Stretching zero-point energy of NO₂⁺

Consider the 2 bonds of NO₂⁺, leaving out all other motion: 1 and 2 are N–O (1.115 Å, a = 2.7 Å⁻¹). With Δrᵢ a bond's extension and aᵢ its Morse parameter, let xᵢ = aᵢΔrᵢ ∈ ℝ, pᵢ = −i∂/∂xᵢ and yᵢ = 1 − exp(−xᵢ). Wilson's kinetic matrix and B3LYP/def2-TZVPP force constants, rounded and without couplings under 0.4%, give symmetric matrices g and f. In cm⁻¹, H = p·gp + y·fy, with

p·gp = 16.46(p₁² + p₂²) − 17.55p₁p₂,
y·fy = 64390(y₁² + y₂²) + 9390y₁y₂.

Bound its lowest eigenvalue E. All claims are about this model, not about experiment.

Bounds, including any figure marked "at least" or "at most", are rounded outwards (lower ones down, upper ones up); within lower bounds, ε and d·η/2 are rounded up, and the bonds' energies down, while the full N is shrunk slightly. The percentages below come from the printed numbers.

Uncoupled, each bond would be a Morse oscillator with energy √(gᵢᵢfᵢᵢ) − gᵢᵢ/4, in all 2·1025.380 = 2050.760. Since |2gᵢⱼpᵢpⱼ| ≤ ε(gᵢᵢpᵢ² + gⱼⱼpⱼ²) for ε = |gᵢⱼ|/√(gᵢᵢgⱼⱼ), and likewise for f, paying for the cross terms leaves the shares (0.466, 0.466) of the gᵢᵢ and (0.927, 0.927) of the fᵢᵢ. So E ≥ 2·674.72 = 1349.44, and with one quantum in bond 1 the next level is at least 2687.37.

Completing a square with any vector field F(x) gives p·gp ≥ div F − F·g⁻¹F. Take F = N(y − η) for a matrix N with diagonal d, so that div F = Σdᵢ(1 − yᵢ), and put η = f⁻¹d/2. What remains is a quadratic form, and

E ≥ tr N − d·η/2 whenever f − Nᵀg⁻¹N ⪰ 0.

For N = diag(728.6, 728.6) that matrix has the pivots 19300, 15.7, and E ≥ 1457.2 − 3.85. The choice N = √(gf) makes the matrix vanish. Its trace is half the sum of the harmonic frequencies 1457.3, 2454.7, which before their rounding is at least 1955.99. It has d = (978.00, 978.00) and η = (0.00708, 0.00708), whose unrounded values give d·η/2 ≤ 6.93. A rounded version that passes the test exactly is N = [977.99, −249.36; −249.36, 977.99], which gives 1949.05.

From above, take the product of exp(−bᵢ(1 − mᵢ)xᵢ + bᵢyᵢ), with b = (62.55, 62.55) and means ⟨y⟩ = m = (0.00745, 0.00745). Its energy is 1021.90 (kinetic) + 1021.75 (variances) + 7.67 (m·fm). Ritz's method multiplies it by polynomials in y. Each distance below is to the best opposite bound, 1949.356 or 1949.411, relative to the anharmonic correction 6.93.

method | bound | distance | time
N diagonal | ≥ 1453.35 | 7160% | 20 ms
N full (4 entries) | ≥ 1949.06 | 5.1% | 1 ms
degree 0 (1 function) | ≤ 2051.4 | 1470% | 10 ms
degree 2 (6 functions) | ≤ 1955.7 | 92% | 10 ms
degree 4 (15 functions) | ≤ 1949.89 | 7.7% | 10 ms
degree 6 (28 functions) | ≤ 1949.448 | 1.3% | 9 ms
degree 8 (45 functions) | ≤ 1949.411 | 0.79% | 9 ms

Temple's inequality, with the variance 39.70 at degree 8 and the next level's bound 2687.37, gives E ≥ 1949.356. That beats the full N. So 1949.356 ≤ E ≤ 1949.411 for NO₂⁺, and the uncoupled value is too high by at least 100.

Relative to the diagonal, bonds 1 and 2 are coupled by −0.533 in g and 0.073 in f, and their y's have correlation −0.321 in the Ritz state. Ignoring it costs at most 500 from below (N diagonal) and at most 110 from above (a product).

Gaps and ratios use the printed bounds unless stated. Intermediate decimals and uncertified values are each rounded from full precision. The final lower bound is from Temple's inequality. The rounded N that is printed proves less.